OH⁸⁺ at a bond length of 0.15: bounding the mean inverse distance from the nucleus of charge 8 from both sides by a moment bootstrap

An electron moves around two fixed nuclei on the z axis: A, of charge 8, at z = −0.075, and B, of charge 1, at z = 0.075. Its distances are a from A and b from B. E is the ground-state energy. In atomic units, without the constant Coulomb energy between A and B,
  H = −∇²/2 + V, with V = −8/a − 1/b.
Take it as known from a trial state that E ≤ −37.4986. The trial state's other means are not bounds, however. The task is to bound the mean inverse distance from the nucleus of charge 8 in the exact state, without a basis set.

Use the prolate spheroidal coordinates λ = 20(a + b)/3 and μ = 20(a − b)/3, and let p = λ² − μ², so that λ ≥ 1, −1 ≤ μ ≤ 1 and V = 280μ/(3p) − 120λ/p. The lowest state is unique and has no nodes, so it is a function of λ and μ. With Δ = ∇²,
  |∇λ|² = 1600(λ² − 1)/(9p), |∇μ|² = 1600(1 − μ²)/(9p), ∇λ·∇μ = 0, Δλ = 3200λ/(9p), Δμ = −3200μ/(9p).
The quantity to bound is the mean of O = 40λ/(3p) − 40μ/(3p). In the trial state, which comes from a large variational calculation, this mean is about 8.28 (computed).

Let ψ be the lowest state, ⟨X⟩ the mean of X with weight |ψ|², and g = ∇ ln ψ. For any function f, ⟨f(H − E)⟩ = 0, which after integrating by parts reads
  ⟨f|g|²/2 + f(V − E) − Δf/4⟩ = 0.
For any vector field Y, integrating by parts gives
  ⟨Y·g + div Y/2⟩ = 0,
where div(h∇v) = ∇h·∇v + hΔv. Here Y and ∇f must stay bounded near the charges, have no jumps, and grow at most like a power, so that no boundary term is left. The bootstrap keeps a few of these identities, forgets that they come from a wave function, and allows any probability distribution of the configuration and of g that satisfies them. The bound is the most extreme mean of any allowed distribution. An identity that this distribution already satisfies can't improve it alone. One that it violates may not either, if other distributions tie with it. To prove a bound, add the identities with multipliers, so that f and Y become sums. Completing the square in g gives
  ⟨f(V − E) − Δf/4 + div Y/2 − |Y|²/(2f)⟩ ≤ 0, provided that f ≥ 0.
As f ≥ 0, this stays true with E raised to −37.4986. Call the function in these brackets U. Then if O + U ≥ C everywhere, ⟨O⟩ ≥ C, and if O − U ≤ C everywhere, ⟨O⟩ ≤ C. “Proved” means that this was verified rigorously for all configurations by Bernstein subdivision. Proved bounds are rounded outwards. Limits are for ε → 0⁺, and a vanishing probability can still add to a mean that is large there. The distributions are rounded, so they meet even the kept identities only to within about 3% of their terms.

Each round scans a list of 27 simple identities (26 for the upper bound) for single additions, taking each f with its matching Y. It also looks for groups, by adding all the identities up to some degree and, if they gain, dropping the least useful in turn. It sets aside additions that gain too little, are numerically doubtful, or would bring more than 6 new identities or 14 in all. Of the rest it keeps the one with the largest estimate of ln(old gap/new gap)/(n + 1), even if another has a better bound. Here n is the number of identities added, and the gap is to the trial state's mean of O. Any other additions shown are picked afterwards, and only if their bounds are worse and don't nearly tie. The tests on the distributions also come afterwards, and play no part in the choice.

First the lower bound. Start with (1) and (2):
  (1) f = 1: ⟨|g|²⟩/2 + 280⟨μ/p⟩/3 − 120⟨λ/p⟩ − E = 0.
  (2) Y = ∇λ: ⟨∇λ·g⟩ + 1600⟨λ/p⟩/9 = 0.
With f = 0.15 and Y = 0.03∇λ, ⟨O⟩ ≥ 5 is proved.
The allowed distribution with the smallest ⟨O⟩ is about this one (computed), which no wave function has:
  probability 1 at λ = 1/ε + 1, μ = 0 (far away, in the midplane), with g = −0.2∇λ
  probability 0.38ε at λ = 1, μ = ε − 1 (at A), with g = −0.2∇λ

Round 1. Some of the candidate identities, tested on this distribution with E = −37.4986:
  (3) f = λ²: ⟨λ²|g|²⟩/2 + 800⟨1/p⟩/9 − 800⟨λ²/p⟩/3 − 120⟨λ³/p⟩ + 280⟨λ²μ/p⟩/3 − E⟨λ²⟩ = 0.
    Here the left side tends to +∞.
  (4) Y = λ²∇λ: ⟨λ²∇λ·g⟩ + 3200⟨λ³/p⟩/9 − 1600⟨λ/p⟩/9 = 0.
    Here the left side tends to −∞.
  (5) Y = ∇μ: ⟨∇μ·g⟩ − 1600⟨μ/p⟩/9 = 0.
    Here the left side is 0 + 33.8 ≈ 33.8.
  (6) f = λ: ⟨λ|g|²⟩/2 − 800⟨λ/p⟩/9 − 120⟨λ²/p⟩ + 280⟨λμ/p⟩/3 − E⟨λ⟩ = 0.
    Here the left side tends to +∞.
  (7) Y = λ∇λ: ⟨λ∇λ·g⟩ + 800⟨λ²/p⟩/3 − 800⟨1/p⟩/9 = 0.
    Here the left side tends to −∞.
  (8) Y = λ∇μ: ⟨λ∇μ·g⟩ − 1600⟨λμ/p⟩/9 = 0.
    Here the left side is 0 + 33.8 ≈ 33.8.
  (9) f = μ²: ⟨μ²|g|²⟩/2 − 800⟨1/p⟩/9 + 800⟨μ²/p⟩/3 − 120⟨λμ²/p⟩ + 280⟨μ³/p⟩/3 − E⟨μ²⟩ = 0.
    Here the left side is 0 − 16.9 + 50.7 − 22.8 − 17.7 + 0 ≈ −6.7.
  (10) Y = μ²∇λ: ⟨μ²∇λ·g⟩ + 1600⟨λμ²/p⟩/9 = 0.
    Here the left side is 0 + 33.8 ≈ 33.8.
  (11) Y = μ∇λ: ⟨μ∇λ·g⟩ + 1600⟨λμ/p⟩/9 = 0.
    Here the left side is 0 − 33.8 ≈ −33.8.
Adding identities to those kept so far would give (computed):
  (3) and (4): ⟨O⟩ ≥ 6.0
  (5): ⟨O⟩ ≥ 6.5
  (6), (7) and (8): ⟨O⟩ ≥ 7.5
  (9) and (10): ⟨O⟩ ≥ 5.4
  (11): no gain (meaning under about 1% of what is left to gain)
Keep (6), (7) and (8). Leaving one of them out would give, for example (computed):
  (6) and (7) alone: ⟨O⟩ ≥ 6.2
  (6) and (8) alone: ⟨O⟩ ≥ 5.7
With f = 0.142 + 0.0955λ and Y = (0.0715 + 0.062λ)∇λ + 0.05λ∇μ, ⟨O⟩ ≥ 7.5 is proved.

Round 2. Some of the candidate identities:
  (12) Y = λμ∇μ: ⟨λμ∇μ·g⟩ + 800⟨λ/p⟩/9 − 800⟨λμ²/p⟩/3 = 0.
Adding identities to those kept so far would give (computed):
  (11): no gain
  (12): ⟨O⟩ ≥ 7.89
  (5): ⟨O⟩ ≥ 7.60
Keep (12). With f = 0.147 + 0.15λ and Y = (0.101 + 0.096λ)∇λ + (0.08λ − 0.007λμ)∇μ, ⟨O⟩ ≥ 7.88 is proved.
The allowed distribution with the smallest ⟨O⟩ is about this one (computed), which no wave function has:
  probability 0.55 at λ = 2.82, μ = −0.62 (0.17 from A), with g = −0.652∇λ − 0.417∇μ
  probability 0.27 at λ = 3.07, μ = 1 (on the axis, 0.16 from B), with g = −0.651∇λ − 0.369∇μ
  probability 0.18 at λ = 1, μ = −0.35 (between A and B, 0.049 from A), with g = −0.663∇λ − 0.278∇μ

Round 3. Some of the candidate identities, tested on this distribution with E = −37.4986:
  (13) f = μ: ⟨μ|g|²⟩/2 + 800⟨μ/p⟩/9 − 120⟨λμ/p⟩ + 280⟨μ²/p⟩/3 − E⟨μ⟩ = 0.
    Here the left side is −2.5 − 7.5 + 12.1 + 7.9 − 5.0 ≈ 5.0.
  (11) as above.
    Here the left side is 5.1 − 17.9 ≈ −12.8.
  (14) Y = μ∇μ: ⟨μ∇μ·g⟩ + 800⟨1/p⟩/9 − 800⟨μ²/p⟩/3 = 0.
    Here the left side is 5.2 + 27.5 − 22.7 ≈ 10.0.
  (15) Y = λ²∇μ: ⟨λ²∇μ·g⟩ − 1600⟨λ²μ/p⟩/9 = 0.
    Here the left side is −35.3 + 22.8 ≈ −12.5.
  (5) as above.
    Here the left side is −12.2 + 15.1 ≈ 2.9.
  (10) as above.
    Here the left side is −53.8 + 36.0 ≈ −17.8.
Adding identities to those kept so far would give (computed):
  (11), (13) and (14): ⟨O⟩ ≥ 8.08
  (15): ⟨O⟩ ≥ 7.90
  (5): ⟨O⟩ ≥ 7.98
  (10): ⟨O⟩ ≥ 7.92
Keep (11), (13) and (14). Leaving one of them out would give, for example (computed):
  (11) and (13) alone: ⟨O⟩ ≥ 7.92
  (13) and (14) alone: ⟨O⟩ ≥ 7.93
With f = 0.004 + 0.1393λ + 0.143μ and Y = (0.002 + 0.0894λ + 0.093μ)∇λ + (0.07λ + 0.08μ − 0.0073λμ)∇μ, ⟨O⟩ ≥ 8.07 is proved.
The allowed distribution with the smallest ⟨O⟩ is about this one (computed), which no wave function has:
  probability 0.73 at λ = 2.96, μ = −0.57 (0.18 from A), with g = −0.638∇λ − 0.519∇μ
  probability 0.15 at λ = 3.04, μ = 1 (on the axis, 0.15 from B), with g = −0.643∇λ − 0.474∇μ
  probability 0.12 at λ = 1, μ = −0.55 (between A and B, 0.034 from A), with g = −0.623∇λ − 0.464∇μ
  probability 0.077ε at λ = 1 + ε, μ = 1 (at B), with g = −0.644∇λ − 0.498∇μ

Round 4. Some of the candidate identities, tested on this distribution with E = −37.4986:
  (16) Y = μ²∇μ: ⟨μ²∇μ·g⟩ + 1600⟨μ/p⟩/9 − 3200⟨μ³/p⟩/9 = 0.
    Here the left side is −4.7 − 15.5 − 4.3 ≈ −24.5.
  (10) as above.
    Here the left side is −41.9 + 40.7 ≈ −1.2.
  (3) as above.
    Here the left side is 278 + 28 − 303 − 356 − 30 + 296 ≈ −87.
  (4) as above.
    Here the left side is −830 + 1050 − 90 ≈ 130.
  (17) Y = λμ∇λ: ⟨λμ∇λ·g⟩ + 800⟨λ²μ/p⟩/3 − 800⟨μ/p⟩/9 = 0.
    Here the left side is 76.4 − 85.3 + 7.8 ≈ −1.1.
  (5) as above.
    Here the left side is −15.3 + 15.5 ≈ 0.2.
Adding identities to those kept so far would give (computed):
  (16): ⟨O⟩ ≥ 8.200
  (10): ⟨O⟩ ≥ 8.084
  (3) and (4): ⟨O⟩ ≥ 8.092
  (17): no gain
  (5): no gain
Keep (16). With f = 0.0041 + 0.1423λ + 0.14μ and Y = (0.0016 + 0.0913λ + 0.09μ)∇λ + (0.073λ + 0.078μ − 0.007λμ − 0.006μ²)∇μ, ⟨O⟩ ≥ 8.197 is proved.

Now the upper bound. Start with (1) and (2).
With f = 0.125 and Y = 0.3∇λ, ⟨O⟩ ≤ 60 is proved.

Round 1. Adding identities to those kept so far would give (computed):
  (11): no gain
  (8): ⟨O⟩ ≤ 26
  (5): ⟨O⟩ ≤ 11
Keep (5). With f = 0.429 and Y = 0.365∇λ + 0.3∇μ, ⟨O⟩ ≤ 11.6 is proved.

Round 2. Adding identities to those kept so far would give (computed):
  (6) and (7): no gain
  (11): no gain
  (14): ⟨O⟩ ≤ 9.4
  (11) and (13): ⟨O⟩ ≤ 9.6
Keep (14). With f = 0.99 and Y = 0.71∇λ + (0.6 − 0.05μ)∇μ, ⟨O⟩ ≤ 9.47 is proved.
The allowed distribution with the largest ⟨O⟩ is about this one (computed), which no wave function has:
  probability 0.86 at λ = 1.91, μ = −0.61 (0.098 from A), with g = −0.717∇λ − 0.637∇μ
  probability 0.14 at λ = 1.9, μ = 1 (on the axis, 0.068 from B), with g = −0.717∇λ − 0.556∇μ

Round 3. Some of the candidate identities, tested on this distribution with E = −37.4986:
  (3) as above.
    Here the left side is 161 + 28 − 307 − 264 − 36 + 137 ≈ −281.
  (4) as above.
    Here the left side is −388 + 781 − 107 ≈ 286.
  (8) as above.
    Here the left side is −35.7 + 36.3 ≈ 0.6.
  (16) as above.
    Here the left side is −6.9 − 18.9 + 2.1 ≈ −23.7.
Adding identities to those kept so far would give (computed):
  (3) and (4): no gain
  (8): no gain
  (16): ⟨O⟩ ≤ 9.13
Keep (16). With f = 1.238 and Y = 0.862∇λ + (0.74 − 0.06μ − 0.015μ²)∇μ, ⟨O⟩ ≤ 9.15 is proved.
The allowed distribution with the largest ⟨O⟩ is about this one (computed), which no wave function has:
  probability 0.715 at λ = 1.95, μ = −0.28 (0.13 from A), with g = −0.696∇λ − 0.61∇μ
  probability 0.22 at λ = 1.94, μ = −1 (on the axis, 0.071 from A), with g = −0.696∇λ − 0.634∇μ
  probability 0.065 at λ = 1.9, μ = 1 (on the axis, 0.068 from B), with g = −0.696∇λ − 0.537∇μ

Round 4. Some of the candidate identities, tested on this distribution with E = −37.4986:
  (6) as above.
    Here the left side is 80 − 51 − 134 − 20 + 73 ≈ −52.
  (7) as above.
    Here the left side is −198 + 299 − 26 ≈ 75.
  (3) as above.
    Here the left side is 156 + 26 − 299 − 261 − 39 + 142 ≈ −275.
  (4) as above.
    Here the left side is −385 + 774 − 102 ≈ 287.
  (8) as above.
    Here the left side is −37.4 + 37.7 ≈ 0.3.
  (11) as above.
    Here the left side is 37.8 − 37.7 ≈ 0.1.
Adding identities to those kept so far would give (computed):
  (3) and (4): no gain
  (3), (6), (7) and (8): ⟨O⟩ ≤ 8.56
  (11): no gain
Keep (3), (6), (7) and (8). Leaving one of them out would give, for example (computed):
  (3), (6) and (7) alone: ⟨O⟩ ≤ 8.70
  (6), (7) and (8) alone: no gain
With f = 1.9808 − 0.121λ + 0.003λ² and Y = (1.253 − 0.06λ)∇λ + (1.134 − 0.06λ − 0.084μ − 0.021μ²)∇μ, ⟨O⟩ ≤ 8.57 is proved.

Together, 8.197 ≤ ⟨O⟩ ≤ 8.57.